Slowest relaxation of a stirred mixture of 4 species

N particles react by
2A ⇌ A + B, k = 2 forward, 2 back
A + C ⇌ 2B, k = 3 forward, 9 back
A + D ⇌ C + D, k = 9 forward, 3 back
B + D ⇌ 2C, k = 27 forward, 6 back
B + D ⇌ C + D, k = 3 forward, 1 back
at rates k·nn′/N, or k·n(n − 1)/N for like reactants. Bound the master equation's least nonzero decay rate Δ, over all compositions, as N → ∞.

All bounds are rounded outwards (lower ones down, upper ones up). The percentage width comes from the printed bounds.

Write dp/dt = −Hp/N. Detailed balance holds at A:B:C:D = 1:1:3:2, so H is similar to a sum of positive terms hᵢⱼ, one for each pair of particles. Two particles: H = [[4,−2], [−4,2]] on AA,AB; H = [[3,−18], [−3,18]] on AC,BB; H = [[9,0,0,−3], [0,30,−12,−1], [0,−27,12,0], [−9,−3,0,4]] on AD,BD,CC,CD; and H = 0 on any other pair. So a pair term has norm at most 41.185.

Upper bounds. The fractions obey a′ = −2a² + 2ab − 3ac − 9ad + 9b² + 3cd, b′ = 2a² − 2ab + 6ac − 18b² − 30bd + 6c² + cd, c′ = −3ac + 9ad + 9b² + 57bd − 12c² − 4cd, d′ = −27bd + 6c². Near an equilibrium, linear observables are eigenfunctions up to an error of order 1/√N, so each nonzero eigenvalue x of the linearized dynamics is at least Δ. Among the species present, its matrix is minus the Jacobian. For absent species it is instead minus the rate matrix of one such particle in that background, which counts as lost when a reaction leaves two of them. For example, by composition A:B:C:D,
0:0:0:1 has [[9,0,−3,0], [0,30,−1,0], [−9,−3,4,0], [0,0,0,0]], x(x³ − 43x² + 396x − 243) = 0, so Δ ≤ 0.6603.
1:1:3:2 has [[29,−20,−3,0], [−20,98,−44,27], [−9,−132,83,−54], [0,54,−36,27]]/7, x(49x³ − 1659x² + 9416x − 7884) = 0, so Δ ≤ 1.013.

Lower bounds. H² sums products of pair terms that coincide (≥ 0), share one particle (T) or are disjoint (R ≥ 0). If T + tR ≥ κH for n particles and some fixed t, averaging over the n-subsets of N particles gives T + tR(n − 3)/(N − 3) ≥ κH(N − 2)/(n − 2). For large N the left side is at most H², so Δ ≥ κ/(n − 2). For n = 3, κ is the least generalized eigenvalue away from the zero mode. On the classes of connected states on which H acts:
AAA,AAB,AAC,ABB,ABC,BBB: H = [[12,−4,0,0,0,0], [−12,8,0,−4,0,0], [0,0,10,−18,−2,0], [0,−4,−6,22,0,0], [0,0,−4,0,5,−54], [0,0,0,0,−3,54]], T = [[120,−56,0,16,0,0], [−168,80,24,−96,0,0], [0,72,66,−198,−18,108], [48,−96,−66,206,12,0], [0,0,−36,72,120,−2052], [0,0,12,0,−114,1944]], κ⁵ − 51κ⁴ + 478κ³ + 3102κ² − 35760κ − 792 = 0, κ = −7.980
the 13 states connected to AAD: κ = −16.12
That proves nothing.

Lower bounds on Δ as n grows. Knabe's version uses only the n-particle gap ε and the pair term's norm, and the other columns are κ/(n − 2):
n | largest matrix | gap ε of H ≥ | Knabe (ε − 41.185)/(n − 2) | t = 0 | t = 1 | t = 100 | seconds
3 | 13 | 1.3 | none | fails (≈ −16) | fails (≈ −16) | fails (≈ −16) | 0.02
4 | 34 | 1.166 | none | fails (≈ −11) | fails (≈ −9.2) | fails (≈ −3.6) | 0.02
5 | 55 | 1.984 | none | fails (≈ −7.0) | fails (≈ −5.2) | fails (≈ −0.52) | 0.03
7 | 119 | 3.128 | none | fails (≈ −3.9) | fails (≈ −2.3) | 0.570 | 0.06
10 | 285 | 5.096 | none | fails (≈ −2.3) | fails (≈ −0.91) | 0.649 | 0.3

So 0.649 ≤ Δ ≤ 0.6603, a width of 1.7% of the upper bound. A worst state (uncertified) at n = 10, t = 100 has mean composition 3:<1:7:90%, against 0:0:0:100% for the best equilibrium above.